Onsager's lower bound for the thorium atom

The thorium atom has 90 electrons and a fixed nucleus, with H = Σᵢ(−½∇ᵢ² − 90/rᵢ) + W (continuum, nonrelativistic, atomic units), where W sums 1/rᵢⱼ over 4005 pairs. Bound its lowest energy E by replacing W with a one-electron potential.

Bounds are rounded outwards (lower ones down, upper ones up). Gaps and percentages come from the printed numbers.

The Hartree–Fock determinant [Rn] 5f² 6d 7s ⁵K gives E ≤ −24359. Its repulsion, 9104, is a spherical Hartree energy of 9520 less X = 416 for exchange and self-interaction. Dropping W leaves hydrogenic shells with 2, 8, 18, 32 and 30 electrons, so E ≥ −90²(2/2 + 8/8 + 18/18 + 32/32 + 30/50) = −37260.

Smear each electron into a unit cloud ∝ exp(−|x − xᵢ|²/s²). By Newton's theorem two clouds repel by at most 1/rᵢⱼ, and the 90 clouds minus any screening charge σ have positive Coulomb energy, a square that we drop. If σ is a sum of Gaussians with charges q and radii a,

W ≥ Σᵢu(rᵢ) − D,  u(r) = Σq erf(r/√(a² + s²))/r − 1/(√(2π)s),  D = ΣΣqq′/√(π(a² + a′²)).

The electrons are now independent, so E is at least the sum of the 90 lowest levels of −½∇² − 90/r + u, less D. One Gaussian, with q = 66.7, a = 0.22 and s = 0.061, makes u = 66.7 erf(r/√0.052121)/r − 1/(0.061√(2π)) and D = 66.7²/(0.22√(2π)) ≤ 8067.51. Sturm counts bound the levels from below, per electron: 1s² −3727.66, 2s² −699.91, 2p⁶ −696.97, 3s² −174.46, 3p⁶ −169.15, 3d¹⁰ −157.80, 4s² −52.34, 4p⁶ −48.22, 4d¹⁰ −39.46, 5s² −28.92, 5p⁶ −27.31, 4f¹⁴ −25.85, 5d¹⁰ −24.13, 6s² −19.96, 6p⁶ −19.18, 5f⁴ −19.17, so E ≥ −17823.96 − 8067.51 ≥ −25892.

Mean radii run from 0.017 to 5.7, so let each electron take, at each r, the allowed s that makes u largest. Each row refits the parameters (the first four rows start from the later ones), and its gap is measured from −24359.

Gaussians in σ | total charge | allowed widths | E ≥ | gap | gap/X | seconds
1 | 66.7 | 0.061 | −25892 | 1533 | 3.69 | 0.8
6 | 88.97 | 0.047 | −25284 | 925 | 2.22 | 1
5 | 89 | 0.027, 0.1 | −24948 | 589 | 1.42 | 1
6 | 88.9 | 0.021, 0.053, 0.16 | −24863 | 504 | 1.21 | 1
1 | 66.4 | all | −25609 | 1250 | 3.00 | 0.5
2 | 78.7 | all | −24888 | 529 | 1.27 | 0.6
3 | 85.3 | all | −24789 | 430 | 1.03 | 2
4 | 88 | all | −24767 | 408 | 0.981 | 2
5 | 88.9 | all | −24765 | 406 | 0.976 | 3
6 | 90.1 | all | −24763 | 404 | 0.971 | 4

Of the first row's gap, more Gaussians alone remove 40%, free widths alone 18%, and both 74%.

With the single width 0.047, (q, a) = (0.77, 0.043), (4.2, 0.058), (14.8, 0.1), (33.9, 0.27), (24.2, 0.7), (11.1, 2.1) gives D ≤ 8940.94 and, per electron, the lower bounds 1s² −3649.24, 2s² −647.60, 2p⁶ −637.76, 3s² −164.23, 3p⁶ −155.85, 3d¹⁰ −136.75, 4s² −45.74, 4p⁶ −41.50, 4d¹⁰ −32.72, 4f¹⁴ −19.92, 5s² −16.18, 5p⁶ −14.56, 5d¹⁰ −11.58, 6s² −9.64, 6p⁶ −9.19, 7s² −8.63, 6d² −8.59, so E ≥ −16342.24 − 8940.94 ≥ −25284.

The last row's (q, a) = (1.6, 0.016), (5.5, 0.044), (14.8, 0.11), (32.6, 0.28), (24.4, 0.71), (11.2, 1.8) gives D ≤ 9527.33 (the unrounded sum of self-energies near 63.8, 274, 794, 1514, 335, 27.8 and cross terms near 212, 240, 210, 62.0, 11.2, 775, 714, 213, 38.6, 1810, 567, 104, 1176, 226, 159). At a few radii, with one term for each Gaussian and the smeared electron's self-energy last, adding the terms as rounded:

r | best s | u(r) | screened charge 90 − ru
0.01 | 0.012 | 83 + 134 + 151 + 131 + 39 + 7 − 33 = 512 | 84.9
0.03 | 0.017 | 50 + 116 + 146 + 131 + 39 + 7 − 23 = 466 | 76.0
0.1 | 0.036 | 16.0 + 54.3 + 115.2 + 125.1 + 38.5 + 7.0 − 11.1 = 345.0 | 55.5
0.3 | 0.085 | 5.3 + 18.3 + 49.2 + 92.7 + 36.4 + 6.9 − 4.7 = 204.1 | 28.8
1 | 0.30 | 1.60 + 5.50 + 14.80 + 32.58 + 22.78 + 6.29 − 1.33 = 82.22 | 7.8
3 | 1.1 | 0.53 + 1.83 + 4.93 + 10.86 + 8.12 + 3.57 − 0.36 = 29.48 | 1.6
10 | 4.2 | 0.160 + 0.550 + 1.479 + 3.257 + 2.438 + 1.118 − 0.095 = 8.907 | 0.9

Its lowest levels, beside those of the bare nucleus:

subshell | electrons | −90²/2n² | level ≥ | running sum
1s | 2 | −4050 | −3554.33 | −7108.66
2s | 2 | −1013 | −617.49 | −8343.64
2p | 6 | −1013 | −598.64 | −11935.48
3s | 2 | −450 | −155.31 | −12246.10
3p | 6 | −450 | −145.78 | −13120.78
3d | 10 | −450 | −127.54 | −14396.18
4s | 2 | −253 | −38.84 | −14473.86
4p | 6 | −253 | −34.39 | −14680.20
4d | 10 | −253 | −25.97 | −14939.90
4f | 14 | −253 | −14.25 | −15139.40
5s | 2 | −162 | −8.17 | −15155.74
5p | 6 | −162 | −6.45 | −15194.44
5d | 10 | −162 | −3.43 | −15228.74
6s | 2 | −113 | −1.12 | −15230.98
6p | 6 | −113 | −0.66 | −15234.94
7s | 2 | −82.7 | −0.14 | −15235.22
5f | 2 | −162 | −0.13 | −15235.48

So E ≥ −15235.48 − 9527.33 ≥ −24763, and the gap of 404 is 1.7% of the upper bound's size and 4.4% of the repulsion. Compared with the determinant, the lowest filling has 1 more in 7s, with 1 fewer in 6d. Deleting each Gaussian in turn, without refitting, costs 66, 397, 1336, 2389, 494 and 34.

Evaluating each step in the determinant splits the gap (uncertified):

source | first row | last row
smearing | 616 | 174
square: clouds about their spherical mean | 339 | 224
square: that mean minus σ | 441 | 2
the rest: orbital relaxation, mesh and rounding | 137 | 4

The hole energy, u minus the potential of σ, stands in for exchange. Per electron:

orbital | ⟨r⟩ | s there | exchange | hole energy | ratio
1s | 0.017 | 0.013 | −31.7 | −48.1 | 1.5
2s | 0.070 | 0.029 | −13.2 | −23.0 | 1.7
2p | 0.059 | 0.025 | −13.2 | −25.5 | 1.9
3s | 0.18 | 0.056 | −6.80 | −12.3 | 1.8
3p | 0.17 | 0.054 | −6.67 | −13.0 | 1.9
3d | 0.14 | 0.046 | −6.52 | −13.7 | 2.1
4s | 0.38 | 0.11 | −3.68 | −6.65 | 1.8
4p | 0.38 | 0.11 | −3.52 | −6.72 | 1.9
4d | 0.37 | 0.10 | −3.25 | −6.70 | 2.1
4f | 0.36 | 0.10 | −2.81 | −6.53 | 2.3
5s | 0.79 | 0.24 | −1.61 | −3.11 | 1.9
5p | 0.82 | 0.25 | −1.45 | −2.98 | 2.1
5d | 0.93 | 0.28 | −1.12 | −2.63 | 2.3
5f | 1.6 | 0.53 | −0.630 | −1.57 | 2.5
6s | 1.8 | 0.61 | −0.539 | −1.16 | 2.2
6p | 2.1 | 0.74 | −0.421 | −1.01 | 2.4
6d | 3.3 | 1.2 | −0.246 | −0.574 | 2.3
7s | 5.7 | 2.3 | −0.0996 | −0.265 | 2.7

Summed over the determinant's electrons, hole energies overshoot exchange by 33, 93, 121, 112, 29, 5.1 and 0.17 in shells n = 1, 2, 3, 4, 5, 6 and 7. The Thomas–Fermi energy −0.768745 × 90^(7/3) = −27905 is provably too low, and with Scott's term 90²/2 it becomes −23855, which is provably too high. The gap is 2865 times the 7s orbital's binding energy, 0.141, far too coarse for ionization energies.